Solvable potentials from below for a quartic single well

(a) A particle on the line has H = −d²/dx² + V with V = 4x⁴ − x/2 (ħ²/2m = 1). E₀ < E₁ < … are its levels. Bound the first levels from below, each by its own solvable potential, and enclose the spacing E₁ − E₀.
(b) As in (a), with V = 4x⁴ − 2x.
(c) As in (a), with V = 4x⁴ − 9x.

Bounds are rounded outwards (lower ones down, upper ones up). Percentages and bounds on E₁ − E₀ come from the rounded numbers as printed.

(a) By the min–max principle, V ≥ V₀ + C everywhere puts each level at least C above the matching level of V₀. The best V₀ can differ for each n.

Level n = 0. The harmonic potential V₀ = 9x²/4 − 9x/16 has levels eₙ = (3/2)(2n + 1) − 9/256. Since
  V − V₀ + 11/30 = 4x⁴ − 9x²/4 + x/16 + 11/30 = 4(x² − 3/10)² + (3/20)(x + 5/24)² + 1/6400 ≥ 0
min–max gives E₀ ≥ 375/256 − 11/30 = 4217/3840.

Level n = 1. The harmonic potential V₀ = 49x²/9 − 49x/135 has levels eₙ = (7/3)(2n + 1) − 49/8100. Since
  V − V₀ + 143/72 = 4x⁴ − 49x²/9 − 37x/270 + 143/72 = (x − 5/6)²[4(x + 5/6)² + 37/450] + 13x²/450 ≥ 0
min–max gives E₁ ≥ 56651/8100 − 143/72 = 81127/16200.

Level n = 2. The harmonic potential V₀ = 25x²/4 − 5x/8 has levels eₙ = (5/2)(2n + 1) − 1/64. Since
  V − V₀ + 13/5 = 4x⁴ − 25x²/4 + x/8 + 13/5 = 4(x² − 4/5)² + (3/20)(x + 5/12)² + 67/4800 ≥ 0
min–max gives E₂ ≥ 799/64 − 13/5 = 3163/320.

Upper bounds. The eigenvalues of H on any two-dimensional subspace, its Ritz values, lie above E₀ and E₁ in turn. Take φ = e^(−4x²/3) and the orthogonal χ = xφ. Matrix elements are taken as (g, Hh) = ∫(g′h′ + Vgh). Averaging over the normalized φ², x is Gaussian with mean 0 and variance 3/16, so ⟨x⟩ = 0, ⟨x²⟩ = 3/16, ⟨x³⟩ = 0, ⟨x⁴⟩ = 27/256, ⟨x⁵⟩ = 0 and ⟨x⁶⟩ = 405/4096. Then
  (φ, Hφ) = ⟨4x⁴ + 64x²/9 − x/2⟩ = 27/64 + 4/3 = 337/192
  (φ, Hχ) = ⟨4x⁵ + 64x³/9 − x²/2 − 8x/3⟩ = −3/32
  (χ, Hχ) = ⟨4x⁶ + 64x⁴/9 − x³/2 − 16x²/3 + 1⟩ = 405/1024 + 3/4 − 1 + 1 = 1173/1024
  ‖χ‖² = ⟨x²⟩ = 3/16
The Ritz values solve (E − 337/192)(E − 391/64) = 3/64, so E₀ ≤ 755/192 − √((209/96)² + 3/64) < 1.75 and E₁ ≤ 755/192 + √((209/96)² + 3/64) < 6.13.

So 1.09 ≤ E₀ ≤ 1.75 and 5.00 ≤ E₁ ≤ 6.13, which gives 3.25 ≤ E₁ − E₀ ≤ 5.04. Numerically (not certified) the levels are 1.670, 6.030 and 11.833, so the lower bounds 1.09, 5.00 and 9.88 miss by 13%, 24% and 45% of the first spacing.

(b) Level n = 0. The harmonic potential V₀ = 25x²/9 − 50x/27 has levels eₙ = (5/3)(2n + 1) − 25/81. Since
  V − V₀ + 3/5 = 4x⁴ − 25x²/9 − 4x/27 + 3/5 = 4(x² − 3/8)² + (2/9)(x − 1/3)² + 83/6480 ≥ 0
min–max gives E₀ ≥ 110/81 − 3/5 = 307/405.

Level n = 1. The harmonic potential V₀ = 49x²/9 − 49x/27 has levels eₙ = (7/3)(2n + 1) − 49/324. Since
  V − V₀ + 61/30 = 4x⁴ − 49x²/9 − 5x/27 + 61/30 = (x − 5/6)²[4(x + 5/6)² + 1/9] + 11/405 ≥ 0
min–max gives E₁ ≥ 2219/324 − 61/30 = 7801/1620.

Level n = 2. The harmonic potential V₀ = 25x²/4 − 25x/12 has levels eₙ = (5/2)(2n + 1) − 25/144. Since
  V − V₀ + 207/80 = 4x⁴ − 25x²/4 + x/12 + 207/80 = 4(x² − 4/5)² + (3/20)(x + 5/18)² + 43/2700 ≥ 0
min–max gives E₂ ≥ 1775/144 − 207/80 = 1753/180.

Upper bounds. Take φ = e^(−4(x − 1/12)²/3) and the orthogonal χ = (x − 1/12)φ. Averaging over the normalized φ², x is Gaussian with mean 1/12 and variance 3/16, so ⟨x⟩ = 1/12, ⟨x²⟩ = 7/36, ⟨x³⟩ = 41/864, ⟨x⁴⟩ = 1175/10368, ⟨x⁵⟩ = 5603/124416 and ⟨x⁶⟩ = 41057/373248. Then
  (φ, Hφ) = ⟨4x⁴ + 64x²/9 − 86x/27 + 4/81⟩ = 1175/2592 + 112/81 − 43/162 + 4/81 = 4199/2592
  (φ, Hχ) = ⟨4x⁵ − x⁴/3 + 64x³/9 − 34x²/9 − 127x/54 + 53/243⟩ = 5603/31104 − 1175/31104 + 82/243 − 119/162 − 127/648 + 53/243 = −67/288
  (χ, Hχ) = ⟨4x⁶ − 2x⁵/3 + 257x⁴/36 − 118x³/27 − 127x²/27 + 1669x/1944 + 2809/2916⟩ = 41057/93312 − 5603/186624 + 301975/373248 − 2419/11664 − 889/972 + 1669/23328 + 2809/2916 = 15647/13824
  ‖χ‖² = ⟨x² − x/6 + 1/144⟩ = 7/36 − 1/72 + 1/144 = 3/16
The Ritz values solve (E − 4199/2592)(E − 15647/2592) = 4489/15552, so E₀ ≤ 9923/2592 − √((53/24)² + 4489/15552) < 1.56 and E₁ ≤ 9923/2592 + √((53/24)² + 4489/15552) < 6.11.

So 0.75 ≤ E₀ ≤ 1.56 and 4.81 ≤ E₁ ≤ 6.11, which gives 3.25 ≤ E₁ − E₀ ≤ 5.36. Numerically (not certified) the levels are 1.477, 6.003 and 11.802, so the lower bounds 0.75, 4.81 and 9.73 miss by 16%, 26% and 46% of the first spacing.

(c) Level n = 0. The harmonic potential V₀ = 81x²/16 − 243x/32 has levels eₙ = (9/4)(2n + 1) − 729/256. Since
  V − V₀ + 17/6 = 4x⁴ − 81x²/16 − 45x/32 + 17/6 = 4(x² − 3/4)² + (15/16)(x − 3/4)² + 43/768 ≥ 0
min–max gives E₀ ≥ −153/256 − 17/6 = −2635/768.

Level n = 1. The harmonic potential V₀ = 9x² − 9x has levels eₙ = 3(2n + 1) − 9/4. Since
  V − V₀ + 41/8 = 4x⁴ − 9x² + 41/8 = 4(x² − 9/8)² + 1/16 ≥ 0
min–max gives E₁ ≥ 27/4 − 41/8 = 13/8.

Level n = 2. With the same comparison to V₀ = 9x² − 9x, min–max gives E₂ ≥ 51/4 − 41/8 = 61/8.

Upper bounds. Take φ = e^(−7(x − 1/2)²/4) and the orthogonal χ = (x − 1/2)φ. Averaging over the normalized φ², x is Gaussian with mean 1/2 and variance 1/7, so ⟨x⟩ = 1/2, ⟨x²⟩ = 11/28, ⟨x³⟩ = 19/56, ⟨x⁴⟩ = 265/784, ⟨x⁵⟩ = 569/1568 and ⟨x⁶⟩ = 9283/21952. Then
  (φ, Hφ) = ⟨4x⁴ + 49x²/4 − 85x/4 + 49/16⟩ = 265/196 + 77/16 − 85/8 + 49/16 = −137/98
  (φ, Hχ) = ⟨4x⁵ − 2x⁴ + 49x³/4 − 219x²/8 + 163x/16 + 7/32⟩ = 569/392 − 265/392 + 133/32 − 2409/224 + 163/32 + 7/32 = −25/49
  (χ, Hχ) = ⟨4x⁶ − 4x⁵ + 53x⁴/4 − 67x³/2 + 163x²/8 − 11x/8 + 1/64⟩ = 9283/5488 − 569/392 + 14045/3136 − 1273/112 + 1793/224 − 11/16 + 1/64 = 235/343
  ‖χ‖² = ⟨x² − x + 1/4⟩ = 11/28 − 1/2 + 1/4 = 1/7
The Ritz values solve (E + 137/98)(E − 235/49) = 625/343, so E₀ ≤ 333/196 − √((607/196)² + 625/343) < −1.6 and E₁ ≤ 333/196 + √((607/196)² + 625/343) < 5.1.

So −3.5 ≤ E₀ ≤ −1.6 and 1.6 ≤ E₁ ≤ 5.1, which gives 3.2 ≤ E₁ − E₀ ≤ 8.6. Numerically (not certified) the levels are −1.77, 4.86 and 11.12, so the lower bounds −3.5, 1.6 and 7.6 miss by 26%, 49% and 53% of the first spacing.